Relaxation of a shock in a biased exclusion process with up to 2 particles a site

A particle hops from a site with a to a neighbour with b at rate u(a)v(b) times 16/17 to the right and 1/17 to the left, where u(1…2) = 2, 3 and v(0…1) = 3, 4. Detailed balance makes minus the generator similar to a symmetric H = Σhᵢ on the infinite chain. Bound Δ, the infimum of its positive spectrum over finite changes to the empty chain, the full chain and the kink that is empty on the left and full on the right.

All bounds are rounded outwards (lower ones down, upper ones up). The percentage width comes from the printed bounds, as does the percentage after “more than”, which is rounded up.

By occupations, minus the generator has these nonzero blocks on one bond:
01 10: [[6,−6], [−96,96]]/17, eigenvalues 0, 6
02 11 20: [[9,−9,0], [−128,136,−8], [0,−144,144]]/17, characteristic polynomial x(289x² − 4913x + 19800), eigenvalues 0, 6.57, 10.4
12 21: [[12,−12], [−192,192]]/17, eigenvalues 0, 12
The largest eigenvalue of any block is at most 12. The slowest blocks on two bonds are
001 010 100: [[6,−6,0], [−96,102,−6], [0,−96,96]]/17, eigenvalues 0, 78/17, 126/17
002 011 020 101 110 200: [[9,−9,0,0,0,0], [−128,142,−8,−6,0,0], [0,−144,153,0,−9,0], [0,−96,0,102,−6,0], [0,0,−128,−96,232,−8], [0,0,0,0,−144,144]]/17, eigenvalues 0, 4.90, 7.37, 7.92, 10.6, …
012 021 102 111 120 201 210: [[18,−12,−6,0,0,0,0], [−192,201,0,−9,0,0,0], [−96,0,105,−9,0,0,0], [0,−128,−128,272,−8,−8,0], [0,0,0,−144,156,0,−12], [0,0,0,−144,0,150,−6], [0,0,0,0,−192,−96,288]]/17, eigenvalues 0, 5.96, 7.35, 8.89, 11.9, …
022 112 121 202 211 220: [[9,−9,0,0,0,0], [−128,148,−12,−8,0,0], [0,−192,204,0,−12,0], [0,−144,0,153,−9,0], [0,0,−192,−128,328,−8], [0,0,0,0,−144,144]]/17, eigenvalues 0, 6.00, 8.15, 9.88, 13.0, …
122 212 221: [[12,−12,0], [−192,204,−12], [0,−192,192]]/17, eigenvalues 0, 156/17, 252/17

Upper bounds. A lone particle or hole has the band w(1 − (8/17)cos k), with w = 6 or 12, so Δ ≤ 54/17. A kink's sector has exactly one zero mode, so by min–max the second level of any truncation is at least Δ. The configurations …00122…, …001022…, …002122…, …0010022…, …0011122…, …0022122… give [[18,−6,−12,0,0,0], [−96,111,0,−6,−9,0], [−192,0,213,0,−9,−12], [0,−96,0,111,0,0], [0,−128,−128,0,290,0], [0,0,−192,0,0,213]]/17, whose lowest level is about 0.0131 and whose second is at most 5.17. A droplet, a few particles in the empty chain or holes in the full one, has no zero mode, so its first level counts. It is taken up to translation, at k = 0. Keeping more and more configurations:
sector of | configurations kept | Δ ≤ | seconds, including any abandoned larger truncations
…0022… | 5, 19, 147 | 5.89, 4.03, 3.41 | 0.7
…00122… | 6, 22, 164 | 5.17, 3.92, 3.39 | 0.7
…00200… | 3, 5, 9, 15, 31 | 6.42, 6.23, 6.18, 6.18, 6.18 | 0.04
…002100… | 8, 19, 53, 134, 526 | 7.57, 7.51, 7.51, 7.51, 7.51 | 1
…22022… | 3, 5, 9, 15, 31 | 7.50, 7.46, 7.46, 7.46, 7.46 | 0.06
…220122… | 8, 19, 53, 134, 526 | 8.14, 8.12, 8.12, 8.12, 8.12 | 1

Lower bounds. Let εₘ be the least nonzero level of m consecutive terms with open ends. Terms more than 1 apart commute, so their products are ≥ 0, and ‖h‖ ≤ 12. Squaring the block and adding its translates, as Knabe did, then gives Δ ≥ (mεₘ − 12)/(m − 1). Gosset and Mozgunov's weights j(m + 1 − j) on the terms give (28/27)(ε₆ − 9/7) at m = 6. More flexibly, a semidefinite program makes Σᵢⱼhᵢhⱼ/(m − |i − j|) − γΣhᵢ/m + Y⊗1 − 1⊗Y ≥ 0 on the block, where Y acts on the excited states of m − 1 terms, within each class of strings that they connect. Over all translates Y cancels and only distant products are missing, so H² ≥ γH and Δ ≥ γ.
m | largest matrix | εₘ ≥ | particles in it | Knabe | Gosset–Mozgunov | unknowns in Y | γ | seconds
2 | 7 | 78/17 | 1 | none | none | 5 | 3.17647 | 0.04
3 | 19 | 4.003 | 1 | 0.0045 | 0.559 | – | not run | 0.01
4 | 51 | 3.715 | 1 | 0.953 | 1.56 | – | not run | 0.02
5 | 141 | 3.554 | 1 | 1.4425 | 2.01 | – | not run | 0.06
6 | 393 | 3.456 | 1 | 1.7472 | 2.25 | – | not run | 0.4

At m = 2, setting Y = 0 costs under 0.1% of γ.

So 3.17647 ≤ Δ ≤ 54/17, a width of under 0.001% of the upper bound. No kink or droplet has a positive level more than 0.000019% below the lower of the lone particle's and hole's bands.